A one-dimensional mixture of three Bose gases with contact repulsion

Spinless particles fill an infinite line, with ħ = 1, total density 1 and pair potentials λc δ(x − x′). We bound the ground-state energy per particle, E, at λ = 0.05, 0.1, 1 and 10.

Species | Density | Mass | c with A | c with B | c with C
A (boson) | 0.1 | 1 | 4 | 1 | 1
B (boson) | 0.6 | 0.5 | 1 | 2 | 4
C (boson) | 0.3 | 0.5 | 1 | 4 | 4

Bounds on E and e(γ) are rounded outwards (lower ones down, upper ones up). Gaps come from the printed numbers.

A Lieb–Liniger gas of density n, inverse mass μ and coupling g has the energy density μn³e(γ)/2, with γ = g/(μn). Here e rises from γ at weak coupling to π²/3, and is enclosed from its integral equation, at the unrounded γ. The lowest state of any symmetry is bosonic, so this is a lower bound for any set of species that share μ and g. Split H into such pieces, where the μ's of those that hold a species add to at most its 1/mass, and the g's of those that hold a pair to at most its λc. The pieces' energies add to a lower bound.

λ | Piece | n | μ | g | γ | e(γ) ≥ | Energy
0.05 | ABC | 1 | 0.71 | 0.05 | 0.0704 | 0.06281 | 0.02230
0.05 | BC | 0.9 | 0.83 | 0.05 | 0.0669 | 0.05987 | 0.01811
0.05 | A | 0.1 | 0.29 | 0.15 | 5.17 | 1.796 | 0.00026
0.05 | C | 0.3 | 0.46 | 0.1 | 0.725 | 0.4963 | 0.00308
So E ≥ 0.0437. Unused coupling: BC 0.1.
0.1 | ABC | 1 | 0.77 | 0.1 | 0.130 | 0.11109 | 0.04277
0.1 | BC | 0.9 | 0.8 | 0.1 | 0.139 | 0.11816 | 0.03446
0.1 | A | 0.1 | 0.23 | 0.3 | 13.0 | 2.4878 | 0.00029
0.1 | C | 0.3 | 0.43 | 0.2 | 1.55 | 0.88264 | 0.00512
So E ≥ 0.0826. Unused coupling: BC 0.2.
1 | ABC | 1 | 1 | 1 | 1.00 | 0.6391 | 0.3196
1 | BC | 0.9 | 1 | 1 | 1.11 | 0.6923 | 0.2523
So E ≥ 0.571. Unused coupling: AA 3, BC 2, CC 2.
10 | ABC | 1 | 1 | 10 | 10.0 | 2.3107 | 1.1554
10 | BC | 0.9 | 1 | 10 | 11.1 | 2.3836 | 0.8688
So E ≥ 2.024. Unused coupling: AA 30, BC 20, CC 20.

From above, a group of species shares one Lieb–Liniger wavefunction, with μ averaged over its particles and g over its pairs. Groups that overlap are independent, and add the mean field λc n n′ for each two of their species. Separate domains divide the line; n is then the density inside one, and its energy is weighted by its share.

λ | Group | Domain (share) | n | μ | g | γ | e(γ) ≤ | Energy
0.05 | A | 1 (0.44) | 5/22 | 1 | 0.2 | 0.880 | 0.5790 | 0.00150
0.05 | C | 1 (0.44) | 15/22 | 2 | 0.2 | 0.147 | 0.1243 | 0.01734
0.05 | B | 2 (0.56) | 15/14 | 2 | 0.1 | 0.0467 | 0.04253 | 0.02929
Mean field adds 0.00341, so E ≤ 0.0516.
0.1 | A | 1 (0.44) | 5/22 | 1 | 0.4 | 1.76 | 0.9639 | 0.00249
0.1 | C | 1 (0.44) | 15/22 | 2 | 0.4 | 0.293 | 0.2315 | 0.03229
0.1 | B | 2 (0.56) | 15/14 | 2 | 0.2 | 0.0933 | 0.08180 | 0.05634
Mean field adds 0.00682, so E ≤ 0.0980.
1 | A | 1 (0.42) | 5/21 | 1 | 4 | 16.8 | 2.636 | 0.0075
1 | C | 1 (0.42) | 5/7 | 2 | 4 | 2.80 | 1.299 | 0.1988
1 | B | 2 (0.58) | 30/29 | 2 | 2 | 0.967 | 0.6228 | 0.3999
Mean field adds 0.0714, so E ≤ 0.678.
10 | AB | 1 (0.67) | 70/67 | 13/7 | 880/49 | 9.26 | 2.2554 | 1.6002
10 | C | 2 (0.33) | 10/11 | 2 | 40 | 22.0 | 2.7686 | 0.6864
So E ≤ 2.287.

Method | λ = 0.05 | λ = 0.1 | λ = 1 | λ = 10
E ≥, pieces of one species (0.03 s per λ) | 0.0234 | 0.0434 | 0.256 | 0.653
E ≥, pieces of up to two species (0.06 s) | 0.0409 | 0.0769 | 0.508 | 1.739
E ≥, pieces of up to three species (0.07 s) | 0.0437 | 0.0826 | 0.571 | 2.024
E ≤, all independent | 0.0640 | 0.1245 | 1.067 | 8.754
E ≤, one group | 0.0611 | 0.1162 | 0.797 | 2.422
E ≤, all apart | 0.0600 | 0.1137 | 0.761 | 2.336
E ≤, best grouping | 0.0516 | 0.0980 | 0.678 | 2.287
best gap/upper bound | 15% | 16% | 16% | 11%